Two-sided bounds on the three lowest D° levels of charges −1, −1/2, +2 with masses 1, 4, ∞

Particles 1, 2 and 3 have charges −1, −1/2, +2 and masses 1, 4, ∞, and move in continuous space. With ħ = 1,
H = p₁²/2 + p₂²/8 − 2/r₁ − 1/r₂ + 0.5/r₁₂,
where r₁ and r₂ are measured from particle 3.
The D° sector has L = 2 and odd parity. It has no s orbitals, so its continuum starts at E∞ = −0.5, the 2p energy of the pair (1, 3). The pair (2, 3) has the same energy. Enclose its lowest levels E₁ ≤ E₂ ≤ E₃, relative to the binding energies Bₖ = E∞ − Eₖ.

Bounds and the final ranges are rounded outwards (lower ends down, upper ends up). Gaps, shortfalls and percentages in the text come from the printed numbers, unless stated otherwise.

Dropping the repulsion. Removing the positive term 0.5/r₁₂ lowers every level and leaves the hydrogenic energies −2/n₁² − 2/n₂², of which those with both particles above 2p lie in the continuum. So E₁ ≥ −0.7223 (2p3d), E₂ ≥ −0.7223 (3d2p), E₃ ≥ −0.6250 (2p4d) and E₄ ≥ −0.6250 (4d2p). Particle 1's orbital is named first, and the two are coupled to L = 2. The radial functions begin 2p ∝ r₁ exp(−r₁), 3d ∝ r₁² exp(−(2/3)r₁), 4d ∝ r₁²(1 − (1/6)r₁) exp(−0.5r₁), 3d ∝ r₂² exp(−(4/3)r₂), 2p ∝ r₂ exp(−2r₂) and 4d ∝ r₂²(1 − (1/3)r₂) exp(−r₂).

Bazley's projection. Part of the repulsion can be put back: summed over the lowest j of these states, Cauchy–Schwarz gives 1/r₁₂ ≥ Σ |m⟩(D⁻¹)ₘₙ⟨n| with Dₘₙ = ⟨m|r₁₂|n⟩. For 2p3d, 3d2p, 2p4d and 4d2p,
D ≈ [3.68, −0.135, −0.653, −0.0625; −0.135, 5.41, −0.0537, −1.65; −0.653, −0.0537, 5.89, −0.0256; −0.0625, −1.65, −0.0256, 10.6],
0.5D⁻¹ ≈ [0.139, 0.00407, 0.0154, 0.00149; 0.00407, 0.0972, 0.00140, 0.0152; 0.0154, 0.00140, 0.0866, 5.19e-4; 0.00149, 0.0152, 5.19e-4, 0.0495],
whose diagonal keeps 88%, 90%, 86% and 81% of their mean repulsions 0.158, 0.108, 0.101 and 0.0610. Adding such a matrix, unrounded, to the j energies and diagonalizing gives the bounds below, for some of the j tried. States left out keep their energies, and are named in brackets where they set a bound.
j | up to | E₁ ≥ | E₂ ≥ | E₃ ≥ | E₄ ≥
1 | 2p3d | −0.7223 (3d2p) | −0.6250 (2p4d) | −0.6250 (4d2p) | −0.5863
2 | 3d2p | −0.6301 | −0.6250 (2p4d) | −0.6250 (4d2p) | −0.5859
3 | 2p4d | −0.6301 | −0.6250 (4d2p) | −0.5880 | −0.5800 (2p5d)
4 | 4d2p | −0.6297 | −0.5883 | −0.5800 (2p5d) | −0.5800 (5d2p)
5 | 2p5d | −0.6297 | −0.5882 | −0.5800 (5d2p) | −0.5710
6 | 5d2p | −0.6294 | −0.5882 | −0.5724 | −0.5556 (2p6d)
7 | 2p6d | −0.6294 | −0.5882 | −0.5724 | −0.5556 (6d2p)
8 | 6d2p | −0.6293 | −0.5882 | −0.5723 | −0.5463
18 | 11d2p | −0.6291 | −0.5882 | −0.5721 | −0.5462

Temple and Lehmann. Take the bound on E₄ as ρ = −0.5462. No level lies between E₃ and ρ, so (H − E₃)(H + 0.5462) ≥ 0. Any ψ with ⟨H⟩ < −0.5462 and variance σ² then gives E₃ ≥ ⟨H⟩ − σ²/(−0.5462 − ⟨H⟩). Temple's bound uses the third Rayleigh–Ritz function, and Lehmann's the function that maximizes the right-hand side, among
ψ = [Aw₂P(Ω) + Aw₁P(Ω − 2)] exp(−r₁ − 0.68r₂) + [Aw₁P(Ω − 1) + Aw₂P(Ω − 2)] exp(−0.51r₁ − 2r₂) + [Aw₂P(Ω − 2) + Aw₁P(Ω − 3)] exp(−1.5r₁ − 1.5r₂),
where wⱼ = xⱼ + iyⱼ, A = w₁z₂ − z₁w₂, and each P(n) is any polynomial of degree n in r₁, r₂, r₁₂ (absent for n < 0). For φ = Aw₂ exp(−r₁ − 0.68r₂), with θᵢ the angle at particle i,
Hφ/φ ≈ −0.5578 − 0.49/r₂ + 0.5/r₁₂,
[H, r₁₂]φ/φ ≈ −2.75/r₁₂ + cos θ₁ + 0.17 cos θ₂ + 0.25w₁/(w₂r₁₂),
so a factor 1 + 0.2r₁₂ cancels φ's pole at r₁₂ = 0. The table gives the Ritz upper bound, that function's variance, the two lower bounds, and the gap from Lehmann to Ritz.
Ω | terms | Ritz | σ² | Temple | Lehmann | gap/B₃ | seconds
1 | 5 | −0.537 | 8.14e-4 | – | – | – | 0.02
2 | 17 | −0.5538 | 0.00215 | −0.84 | −0.588 | 0.48 | 0.07
3 | 43 | −0.5689 | 4.34e-4 | −0.589 | −0.5740 | 0.072 | 0.2
4 | 89 | −0.57061 | 6.60e-5 | −0.5734 | −0.57094 | 0.0047 | 0.5
5 | 161 | −0.570764 | 4.89e-6 | −0.57097 | −0.570782 | 2.5e-4 | 1
6 | 265 | −0.5707722 | 2.94e-7 | −0.570785 | −0.5707737 | 2.1e-5 | 4
Up to Ω = 1 the Ritz value exceeds −0.5462, so no lower bound is given. Interval arithmetic certifies −0.5707737 ≤ E₃ ≤ −0.5707722, and the upper bound gives the scale B₃ ≈ 0.07077.

A certificate of 10 terms:
ψ = (r₂ + 0.63r₁₂ − 0.063r₂r₁₂) Aw₂ exp(−r₁ − 0.68r₂) + (50 + 3.4r₁ + 5.8r₁₂ − 1.4r₁² + 0.0046r₂r₁₂ − 0.69r₁r₁₂) Aw₁ exp(−0.51r₁ − 2r₂) + (15) Aw₁ exp(−1.5r₁ − 1.5r₂)
has ⟨H⟩ ≈ −0.56788 and σ² ≈ 1.44e-4. Subtracting 1.44e-4/0.02168 gives E₃ ≥ −0.5746, which is 0.054 B₃ short of the upper bound. Refitting without each term in turn, with unrounded coefficients, multiplies the shortfall by 1.2, 1.1, 1.0, 3.4, 1.1, 2.1, 3.2, 1.0, 1.7, 1.5. With so few terms the bound is still weaker than Bazley's −0.5721.

Where the slack in E₃ is. By quadrature, each range of the larger distance holds these shares of the Ritz function's probability and variance:
max(r₁, r₂) | probability at Ω = 4 | σ² at Ω = 2 | σ² at Ω = 4
below 1 | < 0.1% | 1.2% | 0.8%
1 to 4 | 7.3% | 62.2% | 72.8%
4 to 10 | 14.0% | 19.3% | 16.0%
10 to 30 | 78.7% | 17.3% | 10.2%
above 30 | < 0.1% | < 0.1% | 0.2%

Level 2. The lower bound on E₃, rounded down, now serves as ρ = −0.57078, with
ψ = [Aw₂P(Ω) + Aw₁P(Ω − 2)] exp(−r₁ − 0.85r₂) + [Aw₁P(Ω − 1) + Aw₂P(Ω − 2)] exp(−0.63r₁ − 2r₂) + [Aw₂P(Ω − 2) + Aw₁P(Ω − 3)] exp(−1.2r₁ − 1.2r₂). Its first term has Hφ/φ ≈ −0.59031 − 0.3625/r₂ + 0.5/r₁₂.
Ω | terms | Ritz | σ² | Temple | Lehmann | gap/B₂ | seconds
1 | 5 | −0.5776 | 9.32e-4 | −0.72 | −0.646 | 0.85 | 0.02
2 | 17 | −0.5800 | 1.47e-4 | −0.596 | −0.593 | 0.16 | 0.07
3 | 43 | −0.5803 | 3.89e-5 | −0.5844 | −0.5819 | 0.020 | 0.2
4 | 89 | −0.58041 | 1.20e-5 | −0.5817 | −0.58055 | 0.0017 | 0.5
5 | 161 | −0.580443 | 2.40e-6 | −0.58070 | −0.580457 | 1.7e-4 | 1
6 | 265 | −0.5804476 | 3.08e-7 | −0.580480 | −0.5804493 | 2.1e-5 | 4
So −0.5804493 ≤ E₂ ≤ −0.5804476, and the upper bound gives the scale B₂ ≈ 0.08045.

A certificate of 9 terms:
ψ = (1 − 0.051r₂ − 0.034r₁r₂ + 0.025r₁r₁₂ + 0.0044r₁r₂² − 0.0032r₁r₂r₁₂) Aw₂ exp(−r₁ − 0.85r₂) + (0.2) Aw₂ exp(−0.63r₁ − 2r₂) + (−0.23r₂ + 0.15r₁₂) Aw₂ exp(−1.2r₁ − 1.2r₂)
has ⟨H⟩ ≈ −0.5799 and σ² ≈ 1.36e-4. Subtracting 1.36e-4/0.00912 gives E₂ ≥ −0.595, which is 0.18 B₂ short of the upper bound. Refitted without each term in turn, the shortfall grows by factors of 6.8, 1.3, 2.1, 3.1, 1.8, 1.7, 1.5, 1.5, 4.4. With so few terms the bound is still weaker than Bazley's −0.5882.

Uncertified moments of three trial functions for E₂, where a cusp is the mean logarithmic slope of ψ/A at contact:
function | Ritz, Ω = 2 | Lehmann, Ω = 2 | Ritz, Ω = 6
⟨r₁⟩ | 2.720 | 2.689 | 3.125
⟨r₂⟩ | 3.538 | 3.724 | 3.424
⟨r₁₂⟩ | 4.693 | 4.817 | 5.018
⟨1/r₁₂⟩ | 0.2476 | 0.2411 | 0.2412
cusp in r₁ (Kato's value: −1) | −0.9977 | −0.9989 | −1.000

Level 1. The lower bound on E₂, rounded down, now serves as ρ = −0.5805, with
ψ = [Aw₂P(Ω) + Aw₁P(Ω − 2)] exp(−r₁ − 0.87r₂) + [Aw₁P(Ω − 1) + Aw₂P(Ω − 2)] exp(−0.65r₁ − 2r₂) + [Aw₂P(Ω − 2) + Aw₁P(Ω − 3)] exp(−1.5r₁ − 1.5r₂). Its first term has Hφ/φ ≈ −0.59461 − 0.3475/r₂ + 0.5/r₁₂.
Ω | terms | Ritz | σ² | Temple | Lehmann | gap/B₁ | seconds
0 | 1 | −0.57 | 0.00213 | – | – | – | 0.01
1 | 5 | −0.617 | 0.00176 | −0.666 | −0.664 | 0.37 | 0.02
2 | 17 | −0.62639 | 2.05e-4 | −0.6309 | −0.6287 | 0.018 | 0.06
3 | 43 | −0.627109 | 1.71e-5 | −0.62748 | −0.627191 | 6.5e-4 | 0.2
4 | 89 | −0.6271389 | 7.48e-7 | −0.627155 | −0.6271449 | 4.7e-5 | 0.5
5 | 161 | −0.627139659 | 8.62e-8 | −0.6271416 | −0.6271408 | 9.0e-6 | 2
6 | 265 | −0.627139690 | 1.15e-8 | −0.62713994 | −0.62713987 | 1.4e-6 | 4
Up to Ω = 0 the Ritz value exceeds −0.5805, so no lower bound is given. So −0.62713987 ≤ E₁ ≤ −0.627139690, and the upper bound gives the scale B₁ ≈ 0.1271.

A certificate of 8 terms:
ψ = (1 − 0.3r₂) Aw₂ exp(−r₁ − 0.87r₂) + (−16 − 1.5r₁₂ + 0.34r₁r₂ − 0.33r₁² − 0.34r₂r₁₂ + 0.064r₁₂²) Aw₁ exp(−0.65r₁ − 2r₂)
has ⟨H⟩ ≈ −0.626809 and σ² ≈ 2.56e-5. Subtracting 2.56e-5/0.046309 gives E₁ ≥ −0.62737, which is 0.0018 B₁ short of the upper bound. Refitted without each term in turn, the shortfall grows by factors of 1.3, 1.5, 87, 5.8, 2.1, 20, 2.1, 1.9.

Lehmann's bound on E₁ at Ω = 4, with other proved values of ρ, each rounded down, and its shortfall from the upper bound −0.627139690:
level that ρ bounds, and how | ρ | E₁ ≥ | shortfall/B₁
E₂, Bazley, j = 1 | −0.625 | −0.62731 | 0.0013
E₂, Bazley, j = 18 | −0.5882 | −0.6271470 | 5.8e-5
E₂, as above | −0.5805 | −0.6271449 | 4.1e-5
Lehmann's method can also skip a level. Bazley gives E₃ ≥ −0.5721, and if (H − E)(H + 0.5721) is negative on a two-dimensional space, then two levels lie in between, so E₁ > E. At Ω = 4 that gives E₁ ≥ −0.6271439, and cuts the shortfall from 4.1e-5 to 3.3e-5 B₁.

Bazley's slack. At j = 18, with an eigenvector of about 0.951 3d2p − 0.29 4d2p − 0.078 2p3d − 0.054 5d2p + …, the bound E₁ ≥ −0.6291 falls short of the best upper bound by 0.015 B₁. By the unrounded bounds, adding the single state 3p3d recovers 4.2% of the shortfall, 3d3p 2.2%, 3p4d 0.39%, 3d4p 0.16%, 3d4f 0.063% and 4p3d 0.072%. These gains needn't add, and these states together recover 7.2%.

What follows. Far out, particle 2 feels −0.5/r and has reduced mass 4, so B = 0.5/ν² defines an effective quantum number ν. Particle 1 doesn't stay in its 2p orbital, of mean radius 2.50, in E₁ (⟨r₁⟩ ≈ 6.83) and E₃ (⟨r₁⟩ ≈ 13.4), so ν isn't given there. The last 3 columns show how far each lower bound falls short of the best upper one, divided by that level's scale.
k | Bₖ | ν | no repulsion | Bazley | Lehmann
1 | 0.127139690 to 0.127139870 | – | 0.75 | 0.015 | 1.4e-6
2 | 0.0804476 to 0.0804493 | 2.493 to 2.494 | 1.8 | 0.096 | 2.1e-5
3 | 0.0707722 to 0.0707737 | – | 0.77 | 0.019 | 2.1e-5